Does a stack of six dielectric layers reflect at every angle up to 90°?

An infinite stack of period 1 has thicknesses d = 0.55, 0.05, 0.05, 0.25, 0.05 and 0.05 and permittivities ε = 2.5, 2, 5, 12.5, 2.5 and 8. Let ν be the period over the vacuum wavelength, and λ = (2πν)². Light that has angle θ in vacuum obeys −(p u′)′ = λ w u, with p = 1 and w = ε − sin²θ for TE waves, or p = 1/ε and w = 1 − sin²θ/ε for TM waves. The first gap runs from ν₁ to ν₂. Is any frequency in it for both polarizations and all θ ≤ 90°?

Bounds are rounded outwards (lower ones down, upper ones up). Percentages come from the printed numbers.

As θ grows w falls, so by min–max every edge rises, and only ν₂ at 0° and ν₁ at 90° matter. At 0° the two polarizations have the same bands, so start there with TE. The edges are the two lowest antiperiodic eigenvalues λⱼ = 1/xⱼ, and by Hadamard's theorem the period's transfer matrix has (2 + tr T)/4 = Π(1 − λxⱼ). A layer with r = d/p, m = wd and φ² = λrm multiplies (u, pu′) by [[cos φ, r sin φ/φ], [−λm sin φ/φ, cos φ]]. The running product T is a power series with exact rational coefficients, shown here cut short and rounded:

through layer | r | m | T₁₁ | T₁₂ | T₂₁ | T₂₂
1 | 0.55 | 1.375 | 1 − 0.378125λ + 0.023830λ² | 0.55 − 0.069323λ | −1.375λ + 0.17331λ² | 1 − 0.378125λ + 0.023830λ²
2 | 0.05 | 0.1 | 1 − 0.449375λ + 0.033499λ² | 0.6 − 0.089646λ | −1.475λ + 0.21464λ² | 1 − 0.435625λ + 0.031754λ²
3 | 0.05 | 0.25 | 1 − 0.529375λ + 0.047200λ² | 0.65 − 0.11528λ | −1.725λ + 0.33672λ² | 1 − 0.591875λ + 0.057207λ²
4 | 0.25 | 3.125 | 1 − 1.3513λ + 0.41975λ² | 0.9 − 0.54971λ | −4.85λ + 3.0718λ² | 1 − 3.0138λ + 0.93858λ²
5 | 0.05 | 0.125 | 1 − 1.5969λ + 0.57782λ² | 0.95 − 0.70326λ | −4.975λ + 3.2559λ² | 1 − 3.1294λ + 1.0168λ²
6 | 0.05 | 0.4 | 1 − 1.8556λ + 0.75743λ² | 1 − 0.86940λ | −5.375λ + 3.9458λ² | 1 − 3.5194λ + 1.3307λ²

The full, unrounded product has
(2 + tr T)/4 ≈ 1 − 1.34375 λ + 0.5220346 λ² − 0.08123955 λ³ + 0.006786314 λ⁴ − 0.0003529666 λ⁵ + …

The xⱼ are the Green's operator's eigenvalues, all positive, and Newton's identities give its traces sₙ = Σ xⱼⁿ:
s₁ = Σr Σm/4 = 1×5.375/4 = 1.34375
s₂ ≈ 1.34375 s₁ − 0.5220346 × 2 ≈ 0.7615949
s₃ ≈ 1.34375 s₂ − 0.5220346 s₁ + 0.08123955 × 3 ≈ 0.5656278
s₄ ≈ 1.34375 s₃ − 0.5220346 s₂ + 0.08123955 s₁ − 0.006786314 × 4 ≈ 0.4445039
s₅ ≈ 1.34375 s₄ − 0.5220346 s₃ + 0.08123955 s₂ − 0.006786314 s₁ + 0.0003529666 × 5 ≈ 0.3565422

Since x₁ ≤ s₁, ν₁ ≥ 0.137 (Lyapunov, Krein). The ratio sₙ/sₙ₋₁ bounds x₁ from below, being a weighted mean of the xⱼ. Likewise the roots of (s₃ − xs₂)(s₅ − xs₄) = (s₄ − xs₃)² are Ritz values, and bound x₁ and x₂ from below. From these s₂ to s₅, x² − 1.08173x + 0.219737 ≈ 0, so x₁ ≥ 0.81067 and x₂ ≥ 0.271. Each leaves less of s₅ for the other: x₁⁵ + x₂⁵ ≤ s₅, with x₂ ≤ x₁, gives x₁ ≤ 0.81296 and x₂ ≤ 0.365. The exact traces confirm all four. Without rounding, in terms of ν = 1/(2π√x), and ending at other traces, against a true gap of about 0.1101997 (uncertified, from the roots of 2 + tr T):

last trace | ν₁ | ν₂ | share of the gap proved
1 | ≥ 0.137 | ≥ 0.194 | none
2 | [0.170, 0.212] | ≥ 0.202 | none
3 | [0.1750, 0.1847] | ≥ 0.216 | 28.4%
4 | [0.1761, 0.1785] | [0.234, 0.442] | 50.4%
5 | [0.17651, 0.17677] | [0.263, 0.306] | 78.2%
6 | [0.176577, 0.176596] | [0.2808, 0.2898] | 94.6%
7 | [0.1765823, 0.1765835] | [0.2856, 0.2873] | 98.9%
8 | [0.1765826, 0.1765828] | [0.28657, 0.28688] | 99.8%
9 | [0.1765826, 0.1765827] | [0.286744, 0.286799] | 99.97%

For TM at 90°:

through layer | r | m | T₁₁ | T₁₂ | T₂₁ | T₂₂
1 | 1.375 | 0.33 | 1 − 0.226875λ + 0.0085787λ² | 1.375 − 0.10398λ | −0.33λ + 0.024956λ² | 1 − 0.226875λ + 0.0085787λ²
2 | 0.1 | 0.025 | 1 − 0.261125λ + 0.011372λ² | 1.475 − 0.12843λ | −0.355λ + 0.031051λ² | 1 − 0.2625λ + 0.011476λ²
3 | 0.25 | 0.04 | 1 − 0.354875λ + 0.020592λ² | 1.725 − 0.20185λ | −0.395λ + 0.043338λ² | 1 − 0.3265λ + 0.018029λ²
4 | 3.125 | 0.23 | 1 − 1.9486λ + 0.45295λ² | 4.85 − 2.2164λ | −0.625λ + 0.29446λ² | 1 − 1.0826λ + 0.25084λ²
5 | 0.125 | 0.03 | 1 − 2.0286λ + 0.49346λ² | 4.975 − 2.3609λ | −0.655λ + 0.35411λ² | 1 − 1.23λ + 0.31946λ²
6 | 0.4 | 0.04375 | 1 − 2.2994λ + 0.65363λ² | 5.375 − 2.8976λ | −0.69875λ + 0.44872λ² | 1 − 1.4564λ + 0.43416λ²

The full, unrounded product has
(2 + tr T)/4 ≈ 1 − 0.9389453 λ + 0.2719476 λ² − 0.03154069 λ³ + 0.001962380 λ⁴ − 7.601739×10⁻⁵ λ⁵ + …

s₁ = Σr Σm/4 = 5.375×0.69875/4 = 0.9389453125
s₂ ≈ 0.9389453 s₁ − 0.2719476 × 2 ≈ 0.3377231
s₃ ≈ 0.9389453 s₂ − 0.2719476 s₁ + 0.03154069 × 3 ≈ 0.1563817
s₄ ≈ 0.9389453 s₃ − 0.2719476 s₂ + 0.03154069 s₁ − 0.001962380 × 4 ≈ 0.07675634
s₅ ≈ 0.9389453 s₄ − 0.2719476 s₃ + 0.03154069 s₂ − 0.001962380 s₁ + 7.601739×10⁻⁵ × 5 ≈ 0.03873192

From these s₂ to s₅, x² − 0.734332x + 0.112754 ≈ 0, so x₁ ≥ 0.51568 and x₂ ≥ 0.218. Then x₁ ≤ 0.52060 and x₂ ≤ 0.296. The exact traces confirm all four. Without rounding, in terms of ν = 1/(2π√x), and ending at other traces, against a true gap of about 0.09478:

last trace | ν₁ | ν₂ | share of the gap proved
1 | ≥ 0.164 | ≥ 0.232 | none
2 | [0.208, 0.266] | ≥ 0.248 | none
3 | [0.216, 0.234] | ≥ 0.256 | 23.2%
4 | [0.2193, 0.2257] | [0.267, 0.531] | 43.6%
5 | [0.2205, 0.2217] | [0.292, 0.341] | 74.2%
6 | [0.220880, 0.220973] | [0.3100, 0.3192] | 93.9%
7 | [0.2209095, 0.2209167] | [0.3147, 0.3163] | 98.9%
8 | [0.2209118, 0.2209124] | [0.31553, 0.31578] | 99.8%
9 | [0.2209120, 0.2209121] | [0.315668, 0.315706] | 99.97%

So ν₁ at 90° lies in [0.2209120, 0.2209121] for TM, and nine traces likewise put it in [0.1883, 0.1884] for TE, against [0.286744, 0.286799] for ν₂ at 0°. Hence 0.2209121 < ν < 0.286744 is in the gap throughout, which is 60% of the gap proved at 0°.